Partition function of an Ising antiferromagnet on a small-world ring

Spins σ = ±1 on sites a to i have H = −ΣJσσ′ over 16 bonds.
J = −1: ab, ae, ah, ai, bc, bd, bi, cd, ce, de, df, ef, fg, gh, gi, hi
Bound ln Z at kT = 2.

Bounds are rounded outwards (lower ones down, upper ones up), and the gaps between them come from the printed numbers.

As a trial state, keep only the tree ae, ah, bc, bi, ce, df, fg, gi. Correlations multiply along it, with t = tanh(1/2) = 0.4621, so the other bonds' J⟨σσ⟩ are: ab via ec, t³; ai via ecb, −t⁴; bd via igf, −t⁴; cd via bigf, t⁵; de via fgibc, −t⁶; ef via cbig, t⁵; gh via ibcea, −t⁶; hi via aecb, t⁵. Gibbs–Bogoliubov adds (t³ − 2t⁴ + 3t⁵ − 2t⁶)/T to 9 ln 2 + 8 ln cosh(1/2), so ln Z ≥ 7.224. Retuning the tree's correlations gives 7.238, with bc moving most, to −0.56.

If a random tree contains each bond with probability ρ, then H is the mean of tree models with couplings J/ρ, and convexity bounds ln Z from above. With the two trees
ae, ah, bd, bi, ce, df, gh, gi
ab, ai, bc, cd, de, ef, fg, hi
equally likely, ln Z ≤ 9 ln 2 + 8 ln cosh(1) ≤ 9.709. Over all 3,081 spanning trees, ρ is the effective resistance: it runs from about 0.42 on de to about 0.64 on fg. The unrounded values give 9.725.

Any n sites can hold Σρ ≤ n − 1, and within that limit the best ρ evens out |J|/ρ. The densest part is the whole graph, with Σ|J| = 16 for eight tree bonds. So ln Z ≤ 9 ln 2 + 8 ln cosh(1) ≤ 9.709, whatever the signs.

Splitting Z by the relative signs of some spins merges them into one, which feels the sum of their fields. Each line bounds one branch's ln Z with its own best ρ, after any constant ΣJσσ′/T among the merged spins.
a = i: field −2b − e − g − 2h; −1/2 + 8 ln 2 + 7 ln cosh(15/14) ≤ 8.4697
a = −i: field −e + g; 1/2 + 8 ln 2 + 4 ln cosh(7/8) + 2 ln cosh(3/4) + ln cosh(1/2) ≤ 8.0502
a = i = h: field −2b − e − 2g; −3/2 + 7 ln 2 + 6 ln cosh(13/12) ≤ 6.3439
a = i = −h: field −2b − e; 1/2 + 7 ln 2 + 5 ln cosh(1) + ln cosh(1/2) ≤ 7.6411
a = −i = h: field −e; 1/2 + 7 ln 2 + 4 ln cosh(7/8) + 2 ln cosh(1/2) ≤ 6.9606
a = −i = −h: field −e + 2g; 1/2 + 7 ln 2 + ln cosh(1) + 5 ln cosh(9/10) ≤ 7.5850
a = i = h = f: field −2b − d − 2e − 3g; −3/2 + 6 ln 2 + ln cosh(3/2) + 4 ln cosh(5/4) ≤ 6.05730
a = i = h = −f: field −2b + d − g; −3/2 + 6 ln 2 + 4 ln cosh(1) + ln cosh(1/2) ≤ 4.51413
a = i = −h = f: field −2b − d − 2e − g; 1/2 + 6 ln 2 + 4 ln cosh(5/4) + ln cosh(1/2) ≤ 7.32197
a = i = −h = −f: field −2b + d + g; 1/2 + 6 ln 2 + 4 ln cosh(1) + ln cosh(1/2) ≤ 6.51413
a = −i = h = f: field −d − 2e − g; 1/2 + 6 ln 2 + 4 ln cosh(1) + ln cosh(1/2) ≤ 6.51413
a = −i = h = −f: field d + g; 1/2 + 6 ln 2 + 3 ln cosh(5/6) + 2 ln cosh(1/2) ≤ 5.83870
a = −i = −h = f: field −d − 2e + g; 1/2 + 6 ln 2 + 4 ln cosh(1) + ln cosh(1/2) ≤ 6.51413
a = −i = −h = −f: field d + 3g; 1/2 + 6 ln 2 + ln cosh(3/2) + 3 ln cosh(5/6) + ln cosh(1/2) ≤ 6.57403
The table sums Z over these branches and those of further splits, giving each its own retuned tree for the lower bound. The spins are picked greedily for the upper bound, in an untimed search. Gaps are relative to ln Z − 9 ln 2, which by enumeration is 1.451.
spins merged | ln Z ≥ | ln Z ≤ | gap | time
ai | 7.451 | 8.975 | 105% | 0.08 s
aih | 7.475 | 8.644 | 81% | 0.1 s
aihf | 7.570 | 8.540 | 67% | 0.2 s
aihfe | 7.617 | 8.190 | 39% | 0.3 s
aihfed | 7.673 | 7.833 | 11% | 0.3 s

Of six rings of 3 bonds, all are frustrated; of six rings of 4 bonds, none is frustrated. Enumeration gives the levels −8 (×8), −6 (×40), −4 (×72), −2 (×96), … and ln Z = 7.689. Bethe's choice ρ = 1 gives 8.160, which the bounds already show to be too high. At other temperatures, without branching, ln Z is bounded as follows.
T | tree ≥ | exact | reweighted ≤
8 | 6.30 | 6.35 | 6.49
4 | 6.48 | 6.66 | 7.20
1 | 10.07 | 10.71 | 16.84
1/2 | 17.50 | 18.17 | 32.70